Density-matrix conditions for a seven-site cluster with 13 bonds in the Hubbard model

The seven sites have one orbital each, and the 13 bonds are 1–2–3–4–5–6, 1–3, 1–4, 2–4, 2–5, 2–6, 2–7, 4–6 and 4–7. The Hamiltonian is H = −t Σ hᵢⱼ + U Σ nᵢ↑nᵢ↓, where hᵢⱼ = Σσ (c†ᵢσ cⱼσ + h.c.) hops along a bond. Here t = 1 and U = 2, so energies are in units of t.

We bound E₀, the lowest energy of this finite lattice model with five electrons and any spin, by minimizing ⟨H⟩ under conditions that every two-electron density matrix obeys. The dual solutions are verified in interval arithmetic.

Bounds are rounded outwards (lower ones down, upper ones up). Gaps, gains and their percentages come from the printed numbers, and those marked ≤ are rounded up.

The one-electron levels are −4.084, −1, −0.213, 1 (three times) and 2.297, so five free electrons leave an open shell, with one in the orbital at −0.213. The best determinant found gives E₀ ≤ −8.8604 and a Lanczos vector of spin 1/2 over 735 determinants gives E₀ ≤ −9.1176, a correlation energy of 0.2572.

Averaged over spin rotations and the 16 permutations of the sites that preserve H, the one- and two-electron density matrices have 114 distinct entries, which fix ⟨H⟩ and are tied by ⟨Σnᵢ⟩ = 5 and ⟨c†c(Σnᵢ − 5)⟩ = 0. Condition D asks for ⟨A†A⟩ ≥ 0 for every combination A of products cc, which gives blocks of 28 singlet and 21 triplet pairs. Alone, it lets all 10 electron pairs take the ground state of two electrons with the one-body terms divided by 4. That energy is at least −1.8379 for a singlet and −1.2710 for a triplet, so E₀ ≥ 10×(−1.8379) = −18.3790. This puts 4.83 electrons in one orbital.

Q does the same for c†c†, and G for c†c less a constant, with 49 charge and 49 spin operators. T1 and T2 ask for ⟨A†A + AA†⟩ ≥ 0 with A made of ccc or of c†cc, in which three-electron terms cancel; T2 has 343 spin-½ and 147 spin-3/2 operators. Symmetry splits the blocks further.

conditions | largest block | seconds | E₀ ≥ | gap/correlation energy
DQ | 10 | 0.07 | −9.484 | 142%
DG | 13 | 0.1 | −9.1726 | 21%
DQG | 13 | 0.1 | −9.1641 | 18%
DQG + T1 | 22 | 0.2 | −9.1501 | 13%
DQG + T2 terms within a bond | 21 | 0.2 | −9.1629 | 18%
DQG + T2 terms on any two sites | 33 | 0.2 | −9.1586 | 16%
DQG + T1 + T2 | 69 | 0.9 | −9.1253 | 3.0%
DQG at Sᶻ = ½, without the spin average | 25 | 0.3 | −9.1369 | 7.5%

The optima found violate the missing conditions by these lowest eigenvalues, for A with a unit vector of coefficients over distinct products of spin orbitals.

optimum | Q (singlet, triplet) | G (charge, spin) | T1 (spin ½, 3/2) | T2 (spin ½, 3/2)
D | −1.4, −1.4 | −0.46, −7.2 | −1.5, −1.5 | −7.2, −7.2
DQ | imposed | −0.052, −0.089 | −0.040, −0.019 | −0.11, −0.11
DG | −0.038, ≥ 0 | imposed | −0.041, −0.0021 | −0.064, −0.0064
DQG | imposed | imposed | −0.0078, −0.0015 | −0.015, −0.0051
DQG + T1 | imposed | imposed | imposed | −0.0039, −0.0052

A most violated T2 operator at the DQG optimum has 1%, 48% and 51% of its weight on one, two and three sites. Of the 0.0388 that T1 and T2 gain together, T1 alone brings 36% and T2 within bonds 3%. Taking one block out of DQG lowers its unrounded bound by 0.105 for G's spin block, 0.069 for D's singlets, 0.009 for Q's singlets and 0.008 for G's charge block, and by under 0.001 for D's triplets or Q's triplets. Some of the uncertified optimal moments compare with the symmetry-averaged trial state's as follows.

moment | DQ | DQG | all five | trial state
⟨n₁⟩ | 0.762 | 0.761 | 0.762 | 0.762
⟨n₂⟩ | 0.549 | 0.533 | 0.528 | 0.527
⟨n₇⟩ | 0.852 | 0.889 | 0.896 | 0.899
⟨n₁↑n₁↓⟩ | 0.056 | 0.087 | 0.091 | 0.092
⟨n₂↑n₂↓⟩ | 0.016 | 0.046 | 0.053 | 0.054
⟨n₇↑n₇↓⟩ | 0.012 | 0.026 | 0.030 | 0.032
⟨h₁₂⟩ | 0.612 | 0.627 | 0.630 | 0.632
⟨h₁₃⟩ | 1.450 | 1.433 | 1.441 | 1.442
⟨h₂₄⟩ | 1.027 | 1.041 | 1.043 | 1.044
⟨h₂₇⟩ | 0.598 | 0.585 | 0.578 | 0.573
⟨S₁·S₂⟩ | −0.052 | −0.042 | −0.040 | −0.040
⟨S₁·S₃⟩ | −0.382 | −0.288 | −0.289 | −0.289
⟨S₂·S₄⟩ | −0.212 | −0.130 | −0.120 | −0.119
⟨S₂·S₇⟩ | −0.101 | −0.054 | −0.042 | −0.038
natural occupation 2 | 1.963 | 1.929 | 1.933 | 1.935
natural occupation 3 | 0.941 | 0.982 | 0.991 | 0.994
natural occupation 4 | 0.037 | 0.045 | 0.041 | 0.041

As the electron number N varies, the first three rungs give these lower bounds.

N | best determinant | trial spin | E₀ ≤ | DQ | DG | DQG | last gap/correlation energy
2 | −7.81506 | 0 | −7.86283 | −7.86285 | −7.86285 | −7.86285 | ≤0.05%
3 | −8.604 | 1/2 | −8.682 | −8.794 | −8.699 | −8.697 | 19%
4 | −8.890 | 0 | −9.117 | −9.366 | −9.145 | −9.141 | 11%
5 | −8.8604 | 1/2 | −9.1176 | −9.484 | −9.1726 | −9.1641 | 18%
6 | −7.697 | 0 | −8.106 | −8.706 | −8.219 | −8.171 | 16%
7 | −6.161 | 1/2 | −6.567 | −7.229 | −6.794 | −6.687 | 30%